Lower bounds from spin-reflection positivity for an eight-site piece of the square lattice in the Hubbard model

The sites, with one orbital each, lie on a square grid:

     1   2
 3   4   5   6
     7   8

The nine nearest-neighbour bonds are 1–2, 3–4–5–6, 7–8, 1–4, 2–5, 4–7 and 5–8. The Hamiltonian is H = −Σ tᵢⱼhᵢⱼ + U Σ nᵢ↑nᵢ↓, where hᵢⱼ = Σσ (c†ᵢσ cⱼσ + h.c.) hops along a bond. The hopping tᵢⱼ is 0.5 on 4–5, and 1 on the other bonds, with U = 4.

E(M) is the lowest energy of this finite lattice model with eight electrons and Sᶻ = M, that is, with total spin at least M. We certify these energies and the spin gap.

Bounds are rounded outwards (lower ones down, upper ones up), unless marked ≈. Differences and percentages come from the printed numbers, and errors marked < are rounded up.

Sites 1, 3, 5 and 7 form one sublattice, against four in the other, and we start from half the difference, M = 0. Exchange particles and holes for the down spins, with a sign on one sublattice. A state becomes a 70×70 matrix W, indexed by the occupations a of four up electrons and b of four down holes. H acts as L(W) = TW + WT + D∘W, where T is the spinless hopping, ∘ multiplies entries, and D(a, b) = 16 − 4a·b. The cross term is minus a Gram matrix.

Replacing a Hermitian W by |W| can't raise that term and changes no other, so some lowest state has W₀ ⪰ 0 (Lieb). If W ≻ 0 and L(W) ⪰ eW, then E(0) tr(W₀W) = tr(W₀L(W)) ≥ e tr(W₀W). This matrix form of Barta's bound needs only 70×70 factorizations for 4,900 amplitudes. The one-electron levels are ±2.375, ±1.220, ±1 and ±0.345. W = 1 has L(W) = 2T, so the lowest four give e ≈ 2×(−4.940) = −9.880. The best determinant found gives −3.71700 and a converged Lanczos vector −4.54204. Errors below are measured from the latter, as shares of the correlation energy between the two, 0.82504.

The matrix exp(−βT) is a projected spin-density-wave state, and multiplying its entries by exp(−gD), a Gutzwiller factor, keeps it positive. With tr W² = 1 and δ = 10⁻⁷ added to the diagonal, the largest e and the Rayleigh quotient bracket E(0) (a dash is below −100):

β | g = 0 | g = 0.05 | g = 0.1 | g = 0.2 | g = 0.3
0.3 | [−6.0, −3.55] | [−6.5, −3.2] | [−6.9, −2.8] | [−7.7, −2.1] | [−8.3, −1.5]
0.5 | [−15, −4.02] | [−5.35, −4.00] | [−5.8, −3.79] | [−6.7, −3.0] | [−7.6, −2.2]
0.7 | [−45, −3.89] | [−11.8, −4.18] | [−5.09, −4.20] | [−6.1, −3.66] | [−7.0, −2.8]
1.5 | [–, −2.8] | [−36, −3.66] | [−13.8, −4.19] | [−6.4, −4.36] | [−6.2, −3.76]
3 | [–, −2.1] | [−54, −3.1] | [−24, −3.79] | [−11.6, −4.27] | [−10.4, −3.88]
10 | [–, −1.8] | [–, −2.9] | [–, −3.61] | [–, −4.16] | [–, −3.84]

The best lower bound here, at β = 0.7 and g = 0.1, errs by 66%, and the best upper bound, at β = 1.5 and g = 0.2, by 22%. Lanczos vectors grown from W = 1 needn't be positive, so δ is tuned for their lower bounds.

steps | least eigenvalue of W | δ | E(0) ≥ | error | E(0) ≤ | error
4 | −0.01 | 0.1 | −5.70 | 140% | −4.059 | 59%
8 | −0.005 | 0.03 | −5.32 | 94% | −4.498 | 5.3%
12 | 0.002 | 0.01 | −4.89 | 42% | −4.5401 | 0.24%
16 | 0.003 | 0.001 | −4.614 | 8.7% | −4.54195 | 0.011%
24 | 0.003 | 10⁻⁴ | −4.5467 | 0.56% | −4.54204 | <0.002%

After 57 Lanczos steps, W's eigenvalues begin 0.721, 0.423, 0.247, 0.244 and 0.197. With δ = 10⁻⁷ it proves −4.54205 ≤ E(0) ≤ −4.54204, in 0.03 s. Other sectors go the same way.

M | size of W | free electrons | E(M) ≥ | E(M) ≤ | E(M) − E(M − 1)
0 | 70 | −9.880 | −4.5421 | −4.5420 | –
1 | 56 | −9.190 | −4.2346 | −4.2345 | [0.3074, 0.3076]
2 | 28 | −7.190 | −3.4553 | −3.4552 | [0.7792, 0.7794]
3 | 8 | −4.750 | −2.1646 | −2.1645 | [1.2906, 1.2908]
4 | 1 | 0.000 | 0.0000 | 0.0000 | [2.1645, 2.1646]

So the ground state is a singlet, and the lowest state of higher spin is 0.3074 to 0.3076 above it, against 0.690 for free electrons.